Dicke model of 20 qubits with a diamagnetic term and a direct dipole coupling

N = 20 qubits with Pauli matrices X, Y, Z couple to an untruncated mode through q = a + a† and y = ΣXᵢ/√N. In units of a's quantum,
H = a†a + 0.125ΣZᵢ + 0.1q² + 0.2qy − 0.25y².
Enclose the ground energy E over all spin sectors, and ⟨q²⟩.

Bounds are rounded outwards (lower ones down, upper ones up), and product states' energies are rounded up. Gaps come from the printed numbers.

With |A|² = A†A, a†a = |a − a†|²/4 + q²/4 − 1/2, so the commuting coordinates x = (q, y) have the potential xᵀKx/4, with K = [1.4, 0.4; 0.4, −1]. The qubits' splitting is Δ = 0.25. If their total spin were an oscillator (Holstein–Primakoff), the squared frequencies would be the eigenvalues of diag(1, 0.25)(K + diag(0, 0.25)), so z² − 1.2125z − 0.3025 = 0 and z ≈ −0.212, 1.42. A negative root means that ⟨X⟩ = 0 is unstable at large N, so there is no estimate. A product state with ⟨X⟩ = 0.972, and each mode in its best Gaussian state, gives E ≤ −5.77344. Ritz's method on 1701 permutation-symmetric states about it gives E ≤ −5.77450, a gain of C ≈ 0.00106.

From below, subtract |A|²/4 for one operator A on each mode and each qubit, as if the ground state were a Gaussian in x.
For a: A = (a − a†) + 1.183q + 0.338y. Its commutator leaves (1.183 − 1)/2 = 0.0915.
For a qubit: A = −icY + 1.056(X − y/√20) + (0.021q + 0.009y)/√20. Its own X has the weight 1.056 + (0.009 − 1.056)/20 = 1.00365, so c = 0.25/1.00365 ≈ 0.249091 makes the commutator supply 0.125Z. In the sum over the group, Σ(X − y/√N)² = N − y² and its cross terms cancel, so the group costs 20(c² + 1.056²)/4 ≤ 5.88592.
Let W's rows be the linear forms in x that end each A. What is left of K is
K + diag(0, 1.056²) − WᵀW = [0.00007, −0.000043; −0.000043, 0.000811].
That is positive semidefinite, with the nonzero pivots 7.0e-5, 7.8e-4, so E ≥ 0.0915 − 5.88592 = −5.79442.

With more digits, and with parts of W left out:
restriction | lower bound | gap/C | time
no x in the mode's A (adiabatic) | −6.372 | 564 | 10 ms
W diagonal | −6.249 | 448 | 10 ms
no q in the qubits' A | −5.791 | 16 | 10 ms
no y in the mode's A | −6.238 | 437 | 10 ms
no restriction | −5.79043 | 15 | 10 ms

Re-optimized squares give H + 0.05q² ≥ −5.6822 and H − 0.05q² ≥ −5.92432. Subtracting E ≤ −5.7745 and dividing shows 1.846 ≤ ⟨q²⟩ ≤ 2.9964 in the ground state, where a's vacuum has 1.

With one thing changed, and C taken afresh in each row:
change | product state's ⟨X⟩ | its energy | oscillator estimate | E | gap/C
mode–qubit couplings × 0.25 | 0.965 | −5.27059 | unstable | [−5.28784, −5.27098] | 43
× 0.5 | 0.967 | −5.37058 | unstable | [−5.38780, −5.37114] | 30
× 0.75 | 0.969 | −5.53791 | unstable | [−5.55505, −5.53871] | 20
× 1.5 | 0.978 | −6.4529 | unstable | [−6.4694, −6.4545] | 9.3
× 2 | 0.984 | −7.4161 | unstable | [−7.4316, −7.4179] | 7.6
each N × 4 | 0.974 | −23.32862 | unstable | [−23.34441, −23.32957] | 16
each N × 20 | 0.974 | −116.9582 | unstable | [−116.9741, −116.9594] | 12